Slicing a valley into transverse oscillators

(a) A particle in two dimensions has H = −∇² + V with V = 3x⁴ + (x⁴ + 1/2)²y² (ħ²/2m = 1). E₀ is its lowest energy. Bound E₀ from below by solving for y at fixed x, and from above by a trial state.
(b) As in (a), with V = 3x⁴ + (2x⁴ + 1/2)²y².
(c) As in (a), with V = 3x⁴ + (4x⁴ + 1/2)²y².

Bounds are rounded outwards (lower ones down, upper ones up). Gaps and percentages come from the rounded numbers as printed.

(a) At fixed x the y oscillator has energy at least x⁴ + 1/2. So E₀ is at least the lowest level of a particle on the line, for which now V = 4x⁴ + 1/2. Its ground state is even, so work on x > 0. For real W(x), integrating ‖ψ′ + Wψ‖² by parts gives H = A†A + U, with A = d/dx + W and U = V + W′ − W² (W(0) = 0 leaves no boundary term). As A†A ≥ 0, E₀ ≥ inf U, and a number lies under U if the difference can be written with no negative term.

With W = ax, U = 4x⁴ − a²x² + a + 1/2, and inf U is largest near a = 1.59. For W = 3x/2,
  W′ = 3/2 and W² = 9x²/4
  U = 4x⁴ − 9x²/4 + 2
  U − 5/3 = 4x⁴ − 9x²/4 + 1/3 = 4(x² − 9/32)² + 13/768 ≥ 0
so E₀ ≥ 5/3 > 1.66.

With W = bx² + ax, U = (4 − b²)x⁴ − 2abx³ − a²x² + 2bx + a + 1/2, and inf U is largest near a = 1.50 and b = 0.707. For W = 3x²/4 + 3x/2,
  W′ = 3x/2 + 3/2 and W² = 9x⁴/16 + 9x³/4 + 9x²/4
  U = 55x⁴/16 − 9x³/4 − 9x²/4 + 3x/2 + 2
  U − 59/30 = 55x⁴/16 − 9x³/4 − 9x²/4 + 3x/2 + 1/30 = x(x − 3/4)²(55x/16 + 93/32) + (45/256)(x − 23/60)² + 461/61440 ≥ 0
so E₀ ≥ 59/30 > 1.96.

Upper bound, in the plane. Under ψ², let x and y be independent Gaussians with variances α and β, and means 0. The Gaussian has ⟨H⟩ = 1/(4α) + 1/(4β) + 9α² + β(105α⁴ + 3α² + 1/4), and α = 1/5 and β = 3/5 give E₀ ≤ 5/4 + 5/12 + 9/25 + 807/2500 = 17621/7500 < 2.35.

So 1.96 ≤ E₀ ≤ 2.35, a gap of 17% of the zero-point energy. Numerically (uncertified) E₀ ≈ 2.235. On the same scale the lower bounds 1.66 and 1.96 miss it by 26% and 12%, and the upper by 5.1%. The problem on the line has its level near 2.183, so slicing causes 19% of the best lower bound's miss.

(b) At fixed x the y oscillator has energy at least 2x⁴ + 1/2. So E₀ is at least the lowest level of a particle on the line, for which now V = 5x⁴ + 1/2.

With W = ax, U = 5x⁴ − a²x² + a + 1/2, and inf U is largest near a = 1.71. For W = 2x,
  W′ = 2 and W² = 4x²
  U = 5x⁴ − 4x² + 5/2
  U − 17/10 = 5x⁴ − 4x² + 4/5 = 5(x² − 2/5)² ≥ 0
so E₀ ≥ 17/10 = 1.7.

With W = bx² + ax, U = (5 − b²)x⁴ − 2abx³ − a²x² + 2bx + a + 1/2, and inf U is largest near a = 1.62 and b = 0.790. For W = 4x²/5 + 8x/5,
  W′ = 8x/5 + 8/5 and W² = 16x⁴/25 + 64x³/25 + 64x²/25
  U = 109x⁴/25 − 64x³/25 − 64x²/25 + 8x/5 + 21/10
  U − 21/10 = 109x⁴/25 − 64x³/25 − 64x²/25 + 8x/5 = x(x − 2/3)²(109x/25 + 1871/600) + (27/200)x(x − 34/27)² ≥ 0
so E₀ ≥ 21/10 = 2.1.

Upper bound, in the plane. The Gaussian has ⟨H⟩ = 1/(4α) + 1/(4β) + 9α² + β(420α⁴ + 6α² + 1/4), and α = 1/6 and β = 2/3 give E₀ ≤ 3/2 + 3/8 + 1/4 + 40/81 = 1697/648 < 2.62.

So 2.10 ≤ E₀ ≤ 2.62, a gap of 22% of the zero-point energy. Numerically (uncertified) E₀ ≈ 2.417. On the same scale the lower bounds 1.70 and 2.10 miss it by 30% and 13%, and the upper by 8.4%. The problem on the line has its level near 2.313, so slicing causes 33% of the best lower bound's miss.

(c) At fixed x the y oscillator has energy at least 4x⁴ + 1/2. So E₀ is at least the lowest level of a particle on the line, for which now V = 7x⁴ + 1/2.

With W = ax, U = 7x⁴ − a²x² + a + 1/2, and inf U is largest near a = 1.91. For W = 2x,
  W′ = 2 and W² = 4x²
  U = 7x⁴ − 4x² + 5/2
  U − 27/14 = 7x⁴ − 4x² + 4/7 = 7(x² − 2/7)² ≥ 0
so E₀ ≥ 27/14 > 1.92.

With W = bx² + ax, U = (7 − b²)x⁴ − 2abx³ − a²x² + 2bx + a + 1/2, and inf U is largest near a = 1.81 and b = 0.935. For W = x² + 7x/4,
  W′ = 2x + 7/4 and W² = x⁴ + 7x³/2 + 49x²/16
  U = 6x⁴ − 7x³/2 − 49x²/16 + 2x + 9/4
  U − 9/4 = 6x⁴ − 7x³/2 − 49x²/16 + 2x = x(x − 2/3)²(6x + 9/2) + 13x²/48 ≥ 0
so E₀ ≥ 9/4 = 2.25.

Upper bound, in the plane. The Gaussian has ⟨H⟩ = 1/(4α) + 1/(4β) + 9α² + β(1680α⁴ + 12α² + 1/4), and α = 1/8 and β = 1/2 give E₀ ≤ 2 + 1/2 + 9/64 + 217/512 = 1569/512 < 3.07.

So 2.25 ≤ E₀ ≤ 3.07, a gap of 30% of the zero-point energy. Numerically (uncertified) E₀ ≈ 2.710. On the same scale the lower bounds 1.92 and 2.25 miss it by 29% and 17%, and the upper by 13%. The problem on the line has its level near 2.528, so slicing causes 40% of the best lower bound's miss.